Frustrating spins 1/2 on a polyhedron of 12 triangles and 2 quadrilaterals

All 10 sites have spin s = 1/2. H = Σ J Sᵢ·Sⱼ over 22 bonds:
J = 1 on 1–2, 1–10, 2–3, 2–4, 2–5, 2–6, 3–10, 4–8, 4–10, 5–8, 6–8, 6–10, 7–8, 7–10, 8–9, 9–10
J = x on 1–6, 3–4, 4–5, 4–9, 5–6, 6–7
As x rises from 0, bound the first point x* at which the ground state's total spin changes.

Bounds are rounded outwards (lower ones down, upper ones up), and the intercepts and slopes of the states' lines are rounded up. Percentages come from the printed bounds.

Write H = A + xB. For x ≤ 0, Lieb–Mattis applies to the sublattices {1,3…7,9} and {2,8,10}, of spins 7×1/2 = 7/2 and 3×1/2 = 3/2, so S = 2. Let E be the lowest energy with S = 2, and F that of the other 5 sectors. Certified diagonalization (<0.1 s) gives, at x = 0:
S | multiplets | energy ≥ | slope ⟨B⟩ ≤
0 | 42 | −3.693 | −0.230
1 | 90 | −4.579 | 0.927
2 | 75 | −5.421 | 1.450
3 | 35 | −3.066 | 1.447
4 | 9 | 0.054 | 1.451
5 | 1 | 3.999 | 1.501

Split B into solvable pieces, with S(…) summing spins:
  S₄·S(3,5,9) ≥ −(1/2)×(3/2 + 1) = −1.25; likewise S₆·S(1,5,7)
So B ≥ −2×1.25 = −2.5. By Weyl, F ≥ −4.579 − 2.5x while E's state at x = 0 gives E ≤ −5.42 + 1.45x, so x* ≥ 0.841/3.95 ≥ 0.212.

E and F are concave, so they lie above their chords and below their states' lines ⟨A⟩ + x⟨B⟩. The spin holds while one of E's lines is under F's chords, and has changed once one of F's lines is under E's chords. A coarse scan first finds the spin changed at x = 1, so start there.
x = 1: E ≥ −4.019 with line −5.22 + 1.202x, and F ≥ −4.975 (S = 0) with line −2.658 − 2.316x.
  −5.42 + 1.45x minus F's chord is −0.841 at 0 and 1.005 at 1, so x* ≥ 1×0.841/1.846 ≥ 0.45.
  −2.658 − 2.316x minus E's chord is 2.763 at 0 and −0.955 at 1, so x* ≤ 1×2.763/3.718 ≤ 0.75.
x = 0.6: E ≥ −4.56 with line −5.406 + 1.413x, and F ≥ −4.549 (S = 1) with line −4.131 − 0.694x.
  [0, 0.6] is safe: at worst, at 0.6, −4.558 < −4.549.
  −5.406 + 1.413x minus F's chord is −0.0092 at 0.6 and 0.982 at 1, so x* ≥ 0.6 + 0.4×0.0092/0.9912 ≥ 0.6037.
  −4.131 − 0.694x minus E's chord is 0.0126 at 0.6 and −0.806 at 1, so x* ≤ 0.6 + 0.4×0.0126/0.8186 ≤ 0.6062.
x = 0.607: E ≥ −4.5497 with line −5.4063 + 1.4114x, and F ≥ −4.5536 (S = 1) with line −4.1298 − 0.698x.
  −5.4063 + 1.4114x minus F's chord is −0.01046 at 0.6 and 0.0040198 at 0.607, so x* ≥ 0.6 + 0.007×0.01046/0.0144798 ≥ 0.6050.
  −4.1298 − 0.698x minus E's chord is 0.0114 at 0.6 and −0.003786 at 0.607, so x* ≤ 0.6 + 0.007×0.0114/0.015186 ≤ 0.6053.

So 0.6050 ≤ x* ≤ 0.6053. The width is 0.050% of the lower end, and Weyl's bound reached 35% of that end. To first order in x, S = 0 would cross at (−3.693 + 5.421)/(1.45 + 0.23) ≈ 1.03. Classical spins start to cant near 0.576. Further diagonalization finds a ground state with S = 1 at x = 0.607; S = 0 at x = 1, 1.5, 2, 3, 5 and 10.